The Lipkin–Meshkov–Glick model with 20 fermions: bounds from sums of squares

20 fermions occupy two 20-fold levels a distance 150 apart, in the multiplet of largest quasi-spin. They have the pair-scattering term −(S₊² + S₋²)/2 and an exchange term −2 (S_x² + S_y²). On the 21 states of S = 10, with [S_x, S_y] = iS_z,
H = −3 S_x² − S_y² + 150 S_z.
Bound the lowest eigenvalue E.

Bounds are rounded outwards (lower ones down, upper ones up). Gaps and percentages come from the printed numbers, unless stated otherwise.

A coherent state along the unit vector n has ⟨S_x²⟩ = 95 n_x² + 5, so ⟨H⟩ = −285 n_x² − 95 n_y² + 1500 n_z − 20. At n = (0, 0, −1), E ≤ −1520.000. At the unrounded minimum the curvatures of ⟨H⟩/S are 93.00 and 131.0, so harmonic fluctuations would lower its −1520.0000 by (√131.0 − √93.00)²/4, to −1520.8117 (uncertified). With m the projection on the unrounded best n, the states m = 9 and 8 lie 112 and 228 above m = 10, and |⟨10|H|8⟩| ≈ 13.8. Mixing m ≥ 8 gives E ≤ −1520.8303, m ≥ 6 gives E ≤ −1520.8373 and m ≥ 2 gives E ≤ −1520.8374.

Berezin–Lieb. H is an integral over coherent-state projectors, which resolve the identity, of a function found by S_x → 11 n_x and S_x² → 11·11.5 n_x² − 5.5. So E is at least that function's minimum on the sphere. The function is −379.5 n_x² − 126.5 n_y² + 1650 n_z + 22. Adding 824.78 (n² − 1) and completing squares, E ≥ 22 − 824.78 − 825²/824.78 ≥ −1628.001.

Real squares. Adding 7.15 times the Casimir S_x² + S_y² + S_z² = 110 gives H + 786.5 = 4.15 S_x² + 6.15 S_y² + 7.15 S_z² + 150 S_z. Completing each square, E ≥ −786.5 − 75²/7.15 ≥ −1573.214. Equality would need the sharp values S_x = 0, S_y = 0 and S_z ≈ −10.5, against ΔS_x ΔS_y ≥ |⟨S_z⟩|/2 ≈ 5.25.

Complex squares are positive too, and bring in the commutators:
A = 4.2487 S_x − 5.152 iS_y, A†A = 18.05145169 S_x² + 26.543104 S_y² + 21.8893024 S_z,
B = 7.2487 S_z + 72.424, B†B = 52.54365169 S_z² + 1049.9596976 S_z + 5245.235776.
With 7.2487 times the Casimir,
H + 797.357 = 4.2487 S_x² + 6.2487 S_y² + 7.2487 S_z² + 150 S_z = A†A/4.2487 + B†B/7.2487 + r S_y² − 72.424²/7.2487,
where r = 6.2487 − 5.152²/4.2487 ≈ 0.0014 > 0. So E ≥ −797.357 − 72.424²/7.2487 ≥ −1520.968.

Diagonalization gives E ≤ −1520.837425, which is about 0.837 below the best coherent state's −1520.0000. Gaps are shares of that 0.837. The ground state's unrounded moments give ⟨A†A/4.2487⟩ ≈ 0.016, ⟨B†B/7.2487⟩ ≈ 0.11 and ⟨r S_y²⟩ ≈ 0.0057. The harmonic estimate is too high by 3.1%. The best sums of squares of polynomials of degree d in the spin give these bounds, beside the (uncertified) moments of their dual solutions. Each row has its own certificate, which isn't printed, so d = 1 can beat the rounded squares above.
d | operators | E ≥ | gap | ⟨S_x²⟩ | ⟨S_y²⟩ | ⟨S_z²⟩ | ⟨S_z⟩ | time
1 | 4 | −1520.961975 | 15% | 6.06 | 4.12 | 99.82 | −9.99 | 30 ms
2 | 9 | −1520.837426 | 0.00012% | 5.91 | 4.23 | 99.87 | −9.99 | 80 ms
exact | – | −1520.837426 | – | 5.91 | 4.23 | 99.87 | −9.99 | –

For other spins, with the linear terms multiplied by S/10, the energy, that scale and each method's gap are below. The row S = 10 uses the figures above, and the others unrounded ones.
S | E ≤ | scale | Berezin–Lieb | real squares | d = 1 | d = 2
5/2 | −98.908 | 0.159 | 15974% | 7575% | 73% | ≤0.01%
5 | −385.382 | 0.382 | 13764% | 6647% | 32% | ≤0.01%
10 | −1520.837 | 0.837 | 12803% | 6258% | 15% | 0.00012%
20 | −6041.752 | 1.75 | 12340% | 6073% | 7.2% | ≤0.01%
40 | −24083.584 | 3.58 | 12118% | 5985% | 3.5% | ≤0.01%